Raising a lower bound with batches of operators: one Si=O bond and one lone pair of the molecule N[Si](=O)F

The molecule FH₂NOSi (SMILES N[Si](=O)F). Bond lengths in Å: Si–O 1.50. We keep 6 electrons in 5 delocalized RHF/6-31G* orbitals, named by their main parts, and freeze the other 34. Filled in the mean field: 1 = σ(Si–O) + sp(O), 2 = σ(Si–O) − sp(O), 3 = π(Si–O). Empty: 4 = π*(Si–O), 5 = σ*(Si–O).

Let a_p and b_p remove an up and a down electron from orbital p, and E_pq = a_p†a_q + b_p†b_q. Then H = Σ h_pq E_pq + ½ Σ (pq|rs) (E_pq E_rs − δ_qr E_ps) is defined by these rounded integrals, with h_pq = h_qp and (pq|rs) = (qp|rs) = (rs|pq). Any others are set to zero. That can drop small repulsion integrals, apart from their mean field, which we add to h. With that and the rounding, this H is only a model of the active space. Energies are in millihartree.
h11 = −4438, h22 = −3641, h33 = −3468, h44 = −1847, h55 = −2270, h12 = 43, h15 = 559, h25 = 325, h34 = 619
(11|11) = 763, (11|22) = 674, (11|33) = 665, (11|44) = 369, (11|55) = 525, (22|22) = 703, (22|33) = 601, (22|44) = 347, (22|55) = 466, (33|33) = 639, (33|44) = 361, (33|55) = 467, (44|44) = 362, (44|55) = 352, (55|55) = 451
(12|12) = 130, (13|13) = 126, (14|14) = 21, (15|15) = 82, (23|23) = 38, (24|24) = 19, (25|25) = 52, (34|34) = 76, (35|35) = 29, (45|45) = 32
(11|12) = 26, (11|15) = −147, (11|25) = −75, (11|34) = −140, (22|12) = −59, (22|15) = −92, (22|25) = −79, (22|34) = −128, (33|12) = −12, (33|15) = −109, (33|25) = −55, (33|34) = −132, (44|12) = 26, (44|15) = −18, (44|25) = 15, (44|34) = −3, (55|12) = 57, (55|15) = −70, (55|25) = −14, (55|34) = −46
(12|15) = −17, (12|25) = 26, (12|34) = 38, (13|14) = −40, (13|23) = −14, (13|24) = 30, (13|35) = −15, (13|45) = 39, (14|23) = 16, (14|24) = −6, (14|35) = 17, (14|45) = −3, (15|25) = 46, (15|34) = 55, (23|24) = −10, (23|35) = 4, (23|45) = 10, (24|35) = 9, (24|45) = 16, (25|34) = 45, (35|45) = 8

E₀ is the lowest energy of this finite-basis H for N↑ = 3 up and N↓ = 3 down electrons. Write u_p = a_p†a_p and d_p = b_p†b_p for the occupations. ⟨H⟩ is linear in the moments, the expectation values of normal-ordered products, which make up the reduced density matrices (RDMs). As H is real, we can take the state to be real, so that a product and its adjoint have the same moment. We also average every state over exchanging up and down, so that ⟨d1⟩ = ⟨u1⟩ and so on. Minimizing ⟨H⟩ over all values of the moments that meet a chosen set of necessary conditions is a semidefinite program, and gives a lower bound (the variational 2-RDM method, or bootstrap).

The N-representability conditions that we impose are:
- Sum rules: ⟨(N↑ − 3)X⟩ = ⟨(N↓ − 3)X⟩ = 0, where X is 1, a_p†a_q or b_p†b_q.
- Box bounds: a product of occupations has a moment between 0 and 1, and any other moment is within ±0.5.
- ⟨A†A⟩ ≥ 0 for each single operator A that is a product of one or two creators or annihilators.
- The square O†O has ⟨O†O⟩ ≥ 0 for every real combination O of the operators in a chosen basis, so that their moment matrix ⟨A†B⟩ is positive semidefinite. It has a block for each way of changing N↑ and N↓, up to exchanging them: a†a (with b†b and 1), a†b, aa, ba, a†a†, a†b†, a and a†. Complete blocks give the P (pair), Q (hole pair) and G (particle–hole) conditions.

This H is small enough to diagonalize, so we do that first. To make a trial state, we take the main kets of the exact lowest state, and optimize and round their amplitudes. This trial state, which we don't normalize, gives an upper bound. In its kets, pq creates the singlet pair a_p†b_q† + a_q†b_p†, and pp creates a_p†b_p†.
ψ = 500|11 22 33⟩ − 39|11 22 44⟩ + 17|11 22 34⟩ − 17|11 33 55⟩ − 13|11 25 34⟩ − 13|22 33 55⟩ − 12|11 22 55⟩ + 11|12 33 55⟩ − 9|15 22 34⟩ − 7|11 33 44⟩ + 6|13 22 45⟩ + 5|11 23 45⟩ + 4|11 25 44⟩ + 3|15 22 44⟩ − 3|22 33 44⟩ + 2|11 25 33⟩ + 2|11 34 55⟩ + |11 44 55⟩ − |12 34 55⟩ − |12 44 55⟩ + |22 44 55⟩
Its energy is U ≈ −13840.235, and its correlation energy, counted from its first ket, is 23. The orbitals hold 1.99, 1.99, 1.98, 0.02 and 0.01 electrons, each rounded separately. By the gap we mean U minus the lower bound, and by a gain or loss a rise or fall of the lower bound. We also solve with complete blocks beforehand, and use that bound and E₀ to judge our progress and decide when to stop.

We start from the 109 operators that come nearest to annihilating ψ, and add 4 by a quick search that, after each solve, takes the candidate with the highest estimated gain per operator. That gives this basis:
Block a†a: all but the constant, u1, u2, u3, a5†a1, a5†a2, a5†a3, d1, d2, d3, b4†b1, b4†b2, b4†b3, b5†b1, b5†b2 and b5†b3
Block a†b: all but a4†b1, a4†b2, a4†b3, a5†b1, a5†b2 and a5†b3
Block aa: all but a2a1, a3a1 and a3a2
Block ba: all but b1a1, b2a1, b3a1, b1a2, b2a2, b3a2, b1a3, b2a3 and b3a3
Block a†a†: all but a4†a5†
Block a†b†: all but a4†b4†, a4†b5† and a5†b4†
Block a: a4, a5
Block a†: a1†, a2†, a3†
The bound is then −13870.9.

For a large molecule, one solve for each operator is too slow, so here we add batches of up to 4. A candidate is an operator or small group that would give its block a negative eigenvalue at the minimizer, and its square is that of the lowest eigenvector. In each round we shortlist up to 80 candidates, by cheap estimates that use ψ. Choices are made before rounding, and ties or very near ties are broken arbitrarily. Gains, losses and computed bounds follow from the rounded gaps, so a very small gain or loss shows as zero. Moments, matrix entries, weights and other diagnostics are each rounded from unrounded values, so they can disagree in the last digits, or show as zero when small. Numbers are computed in floating point unless they are called proved. Proved bounds are rounded outwards, and the windows between them come from the printed numbers, as do percentages. By the minimizer we mean the optimal moments, taken near their analytic centre if they aren't unique.

If a square averages to −v at the minimizer, forcing it up to zero should raise the bound by about kv²/2, where k is its stiffness. A new operator often gains more than that, since it allows other squares too. One extra solve gives the stiffness of every square: 1/k = gᵀ(∇²Φ)⁻¹g, where g is the gradient of that average with respect to the independent moments, and Φ = −μ Σ log det is the interior-point solver's barrier, summed over the blocks and scalar inequalities, at the central path's point with μ = gap/200.

Candidates can overlap, if they push the minimizer the same way. With C_ij = g_iᵀ(∇²Φ)⁻¹g_j, the overlap of two is C_ij/√(C_ii C_jj), and a batch's joint estimate is the maximum of w·v − wᵀCw/2 over weights w ≥ 0. We fill batches in several ways: by violation per operator, by estimate per operator, by whatever adds most to the joint estimate per operator, and by estimate within each of the two most promising blocks, if that gives a full batch that is new. We then solve again for each batch and keep the best. The gains of single candidates and pairs are shown only for comparison, and the pairs are mostly those with the lowest and highest overlaps.

Round 1. The gap is 30.7.
The candidates in any of the batches:
add | lowest eigenvector of the enlarged matrix | eigenvalue −v | eigenvector's square in ψ | k | kv²/2 | gain
u3 | 0.6 b3†b4 + 0.5 b2†b5 + 0.4 a2†a5 − 0.05 u3 + … | −0.0025 | 0.016 | 57000 | 0.2 | 0.8
a5†a1 | 0.7 b3†b4 + 0.4 b1†b5 + 0.4 a3†a4 + 0.1 a5†a1 + … | −0.012 | 0.017 | 38000 | 2.7 | 5.2
a5†a2 | 0.7 b3†b4 + 0.5 b2†b5 + 0.4 a3†a4 + 0.2 a5†a2 + … | −0.025 | 0.021 | 16000 | 5.0 | 8.5
b4†b3 | 0.5 a2†a5 + 0.5 b2†b5 + 0.4 a1†a5 + 0.2 b4†b3 + … | −0.021 | 0.023 | 33000 | 7.3 | 7.3
b5†b2 | 0.7 b3†b4 + 0.5 a3†a4 + 0.4 a2†a5 + 0.2 b5†b2 + … | −0.020 | 0.021 | 13000 | 2.6 | 5.3
a4†b4† | 0.9 a3†b3† + 0.4 a2†b2† + 0.2 a1†b1† + 0.1 a4†b4† + … | −0.010 | 0.0040 | 21000 | 1.1 | 2.6
a4†b5† | 0.7 a3†b2† + 0.5 a3†b1† + 0.5 a1†b3† + 0.2 a4†b5† + … | −0.021 | 0.013 | 18000 | 4.0 | 5.0
a5†b4† | 0.7 a2†b3† + 0.5 a1†b3† + 0.5 a3†b1† + 0.2 a5†b4† + … | −0.021 | 0.013 | 18000 | 4.0 | 5.0
Some pairs of them:
one | other | overlap | gain from both
a5†a1 | a4†b5† | 0.17 | 9.2
a5†a2 | b5†b2 | 0.91 | 11.3
b4†b3 | a4†b4† | −0.38 | 11.0
a4†b5† | a5†b4† | 1.00 | 7.5
The batches:
filled by | candidates | sum of estimates | joint estimate | gain
most violated | a5†a2; b4†b3; a4†b5†; a5†b4† | 20.3 | 8.4 | 16.6
highest estimates | b4†b3; a5†a2; a4†b5†; a5†b4† | 20.3 | 8.4 | 16.6
best joint estimate | b4†b3; a4†b4†; a4†b5†; u3 | 12.6 | 15 | 16.9
block a†a only | b4†b3; a5†a2; a5†a1; b5†b2 | 17.6 | 8.6 | 20.1
We keep a5†a1, a5†a2, b4†b3 and b5†b2.

The dual solution is a certificate: it writes ⟨H⟩ as the bound plus nonnegative terms, such as weighted squares. A term's slack is its value in ψ, so the slacks add up to the gap and show where the bound, or ψ, falls short. In a tight certificate, an operator's square can therefore have a large weight only if the operator nearly annihilates ψ. A certificate's split into squares isn't unique, so squares that we quote in different places can come from different splits.

Round 2. The gap is 10.57.
Slack in each block or other part of the certificate, leaving out any that rounds to zero: a†a 6.1, a†b 0.7, ba 0.6, a†a† 0.3, a†b† 2.9.
Terms with most slack, taking at most one from each block: the square of a3†b3† + 0.71 a1†b1† + 0.38 a2†b2† − 0.29 a3†b4† + … with weight 242 has 2.6; the square of b3†b5 + 0.43 b1†b4 − 0.25 b1†b3 − 0.19 b5†b4 + … with weight 560 has 2.3.
The candidates in any of the batches:
add | eigenvector | −v | in ψ | k | kv²/2 | gain
1 | 0.6 b3†b4 + 0.5 a3†a4 + 0.4 b2†b5 − 0.1 + … | −0.015 | 0.012 | 6600 | 0.74 | 2.36
u2 | 0.6 b3†b4 + 0.5 a3†a4 + 0.4 b2†b5 − 0.1 u2 + … | −0.015 | 0.012 | 6500 | 0.73 | 2.37
u3 | 0.6 b3†b4 + 0.5 a3†a4 + 0.4 b2†b5 − 0.1 u3 + … | −0.015 | 0.012 | 6600 | 0.74 | 2.34
a5†a3 | 0.7 b3†b5 + 0.5 b1†b4 − 0.3 a2†a4 + 0.1 a5†a3 + … | −0.0082 | 0.0068 | 31000 | 1.0 | 2.04
d1 | 0.6 b3†b4 + 0.5 a3†a4 + 0.4 b2†b5 − 0.1 d1 + … | −0.015 | 0.012 | 6400 | 0.72 | 2.37
d2 | 0.6 b3†b4 + 0.5 a3†a4 + 0.4 b2†b5 − 0.1 d2 + … | −0.015 | 0.012 | 6500 | 0.73 | 2.39
b5†b1 | 0.5 a3†a4 + 0.5 b3†b4 + 0.3 a1†a5 + 0.05 b5†b1 + … | −0.00074 | 0.0044 | 280000 | 0.08 | 0.22
b5†b3 | 0.7 a3†a5 + 0.5 a1†a4 − 0.4 b2†b4 + 0.1 b5†b3 + … | −0.0082 | 0.0060 | 30000 | 1.0 | 1.75
a4†b3 | 0.9 a3†b4 + 0.4 a1†b5 − 0.1 a4†b3 − 0.1 a3†b3 + … | −0.012 | 0.0061 | 16000 | 1.2 | 1.66
b3a3 | 0.8 b4a4 + 0.5 b5a5 + 0.2 b3a3 − 0.1 b4a3 + … | −0.016 | 0.0071 | 11000 | 1.4 | 2.11
a4†b4† | 0.9 a3†b3† + 0.3 a2†b2† + 0.2 a3†b4† + 0.1 a4†b4† + … | −0.015 | 0.0076 | 16000 | 1.8 | 3.06
Some pairs of them:
one | other | overlap | gain from both
1 | d1 | 1.00 | 2.44
u2 | d2 | 1.00 | 2.41
u3 | a5†a3 | −0.35 | 5.14
The batches:
filled by | candidates | sum of estimates | joint estimate | gain
most violated | b3a3; d1; u2; d2 | 3.58 | 2.7 | 4.71
highest estimates | a4†b4†; b3a3; a4†b3; a5†a3 | 5.4 | 2.9 | 3.98
best joint estimate | a4†b4†; b5†b3; u3; b5†b1 | 3.62 | 4.6 | 7.69
block a†a only | a5†a3; b5†b3; u2; 1 | 3.47 | 2.7 | 5.65
We keep u3, b5†b1, b5†b3 and a4†b4†.

Round 3. The gap is 2.876.
Slack by part: a†a 1.79, a†b 0.25, ba 0.16, a†a† 0.11, a†b† 0.57.
Terms with most slack: the square of a1†a4 + 0.68 a3†a5 − 0.55 a4†a5 − 0.48 a5†a4 + … with weight 441 has 0.6; the square of a1†b3† + a3†b1† + 0.86 a2†b3† + 0.86 a3†b2† + … with weight 21 has 0.26.
The candidates in any of the batches:
add | eigenvector | −v | in ψ | k | kv²/2 | gain
a5†a3 | 0.5 b2†b4 + 0.5 b1†b4 − 0.4 a1†a4 + 0.06 a5†a3 + … | −0.0024 | 0.0014 | 150000 | 0.43 | 0.574
b4†b1 | 0.7 a3†a5 − 0.5 b3†b5 + 0.4 a1†a4 + 0.04 b4†b1 + … | −0.0011 | 0.0015 | 300000 | 0.18 | 0.376
a4†b3 | 0.8 a3†b4 + 0.4 a1†b5 + 0.3 a2†b5 − 0.09 a4†b3 + … | −0.0036 | 0.0021 | 59000 | 0.38 | 0.541
a5†b1 | 0.7 a1†b5 + 0.4 a3†b3 + 0.3 a3†b4 − 0.03 a5†b1 + … | −0.00043 | 0.0011 | 250000 | 0.023 | 0.030
b1a1 | 0.7 b4a4 + 0.5 b5a5 + 0.3 b4a3 + 0.03 b1a1 + … | −0.00049 | 0.0041 | 120000 | 0.014 | 0.020
b2a1 | 0.8 b4a4 + 0.4 b5a5 + 0.3 b3a4 + 0.006 b2a1 + … | −0.000035 | 0.0039 | 230000 | <0.001 | 0.002
b2a2 | 0.7 b4a4 + 0.6 b5a5 + 0.3 b4a3 + 0.03 b2a2 + … | −0.00076 | 0.0037 | 98000 | 0.028 | 0.032
b3a3 | b4a4 + 0.2 b5a5 + 0.1 b4a3 + 0.08 b3a3 + … | −0.0056 | 0.00071 | 45000 | 0.71 | 0.600
a4†b5† | 0.6 a3†b2† + 0.5 a2†b3† + 0.5 a1†b3† + 0.06 a4†b5† + … | −0.0037 | 0.0022 | 140000 | 1.0 | 0.599
a4†b5†, a5†b4† | 0.6 a2†b3† + 0.6 a3†b2† + 0.4 a1†b3† + 0.4 a3†b1† + … | −0.0075 | 0.00088 | 44000 | 1.2 | 1.296
a5†b4† | 0.6 a2†b3† + 0.5 a3†b2† + 0.5 a3†b1† + 0.06 a5†b4† + … | −0.0037 | 0.0022 | 140000 | 1.0 | 0.599
Some pairs of them:
one | other | overlap | gain from both
a4†b3 | b2a2 | −0.12 | 0.581
a5†b1 | b2a2 | 0.00 | 0.060
b1a1 | b2a1 | 0.89 | 0.024
a4†b5† | a5†b4† | 1.00 | 1.296
The batches:
filled by | candidates | sum of estimates | joint estimate | gain
most violated | b3a3; a4†b5†, a5†b4†; a4†b3 | 2.29 | 1.9 | 1.577
highest estimates | a4†b5†; a5†b4†; b3a3; a5†a3 | 3.14 | 1.6 | 1.699
best joint estimate | a4†b5†; b3a3; a5†b1; b4†b1 | 1.913 | 1.7 | 1.220
block ba only | b3a3; b2a2; b1a1; b2a1 | 0.752 | 0.72 | 0.727
We keep a5†a3, b3a3, a4†b5† and a5†b4†.

Round 4. The gap is 1.177.
The candidates in any of the batches:
add | eigenvector | −v | in ψ | k | kv²/2 | gain
u2 | 0.7 a1†a5 + 0.4 a3†a4 + 0.3 b1†b5 − 0.2 u2 + … | −0.000086 | 0.00018 | 1800000 | 0.007 | 0.026
d2 | 0.6 b1†b5 + 0.5 a1†a5 + 0.4 a3†a4 − 0.2 d2 + … | −0.000085 | 0.00019 | 1400000 | 0.005 | 0.017
b4†b1, b4†b2 | 0.6 a3†a5 − 0.6 b3†b5 − 0.2 a4†a5 + 0.2 b4†b5 + … | −0.00075 | 0.00036 | 270000 | 0.076 | 0.110
a4†b3, a5†b1, a5†b2 | 0.7 a3†b4 + 0.5 a1†b5 + 0.5 a2†b5 − 0.1 a4†b4 + … | −0.0029 | 0.00037 | 62000 | 0.26 | 0.310
b2a2 | 0.9 b4a4 + 0.4 b5a5 + 0.1 b4a3 + 0.03 b2a2 + … | −0.00061 | 0.00052 | 270000 | 0.050 | 0.073
Some pairs of them:
one | other | overlap | gain from both
u2 | d2 | 0.97 | 0.033
u2 | b2a2 | 0.02 | 0.093
b4†b1, b4†b2 | a4†b3, a5†b1, a5†b2 | 0.29 | 0.397
a4†b3, a5†b1, a5†b2 | b2a2 | −0.29 | 0.456
The batches:
filled by | candidates | sum of estimates | joint estimate | gain
most violated | a4†b3, a5†b1, a5†b2; b2a2 | 0.310 | 0.41 | 0.456
highest estimates | a4†b3, a5†b1, a5†b2; b2a2 | 0.310 | 0.41 | 0.456
best joint estimate | a4†b3, a5†b1, a5†b2; b2a2 | 0.310 | 0.41 | 0.456
block a†a only | b4†b1, b4†b2; u2; d2 | 0.088 | 0.076 | 0.125
We keep a4†b3, a5†b1, a5†b2 and b2a2. To see why a1†b5 and a5†b1 go together, note that a1†b5|22 33 55⟩ = −a5†b1|11 22 33⟩. These kets have amplitudes −13 and 500 in ψ, so they cancel in a1†b5 − 0.026 a5†b1. Its square averages to 0.00063 in ψ, against 0.0013 for a1†b5 alone.

With 16 operators added, the bound is −13840.956 and the gap is 0.721. We stop here, because little is left to gain in this way.

To judge what completing one block would gain, we can add up kv²/2 over the negative eigenvectors that it would have at the last minimizer:
block | lowest eigenvalue | Σ kv²/2 | gain
a†a | −0.00063 | 0.12 | 0.106
a†b | −0.00064 | 0.055 | 0.067
aa | 0.0002 | 0 | 0.000
ba | −0.0011 | 0.089 | 0.108
a†a† | −0.000034 | 0.002 | 0.004
Completing every block, which gives all of P, Q and G, would leave a gap of 0.506. Adding the T1 and T2 conditions as well, ⟨O†O + OO†⟩ ≥ 0 for every cubic O, would leave 0.085.

The sum-of-squares certificate for the conditions that we chose, rounded to rational numbers and verified in exact arithmetic, proves E₀ ≥ −13840.956. These are some of its main squares:
weight | operator | slack
689 | a1†b1† + 0.4 a2†b2† − 0.28 a1†b2† − 0.28 a2†b1† + … | 0.02
635 | b1†b5 + 0.54 a1†a5 + 0.53 b2†b5 + 0.38 b3†b4 + … | 0.16
247 | a1†b5 + 0.47 a3†b4 + 0.34 a2†b5 + 0.17 a1†b2 + … | 0.01
190 | a3†b3† − 0.21 a4†b3† − 0.2 a3†b4† − 0.1 a5†b2† + … | 0.02
161 | b4a4 + 0.46 b5a5 + 0.19 b4a3 + 0.19 b3a4 + … | 0.09
161 | b3†b4 − 0.85 a1†a5 + 0.59 a3†a4 + 0.45 b2†b5 + … | 0.06
The operator a2†b2† − 1.3 a1†b2† puts an electron into the combination of orbitals φ2 − 1.3φ1 (where φ_p is orbital p), which already holds 1.00 up electrons. So its square averages to only 0.00023 in ψ, against 0.0014 for a2†b2† alone.
Since b1†b5 puts an electron into the nearly full σ(Si–O) + sp(O), it nearly annihilates ψ, and its square averages to only 0.0024 there.
Since a1†b5 puts an electron into the nearly full σ(Si–O) + sp(O), it nearly annihilates ψ, and its square averages to only 0.0013 there.

With the trial state, we have proved −13840.956 ≤ E₀ ≤ −13840.234, a window of 0.722, or 3.1% of ψ's correlation energy. Our earlier diagonalization gave E₀ ≈ −13840.318, so the lower bound is off by 0.638 and the upper by 0.084.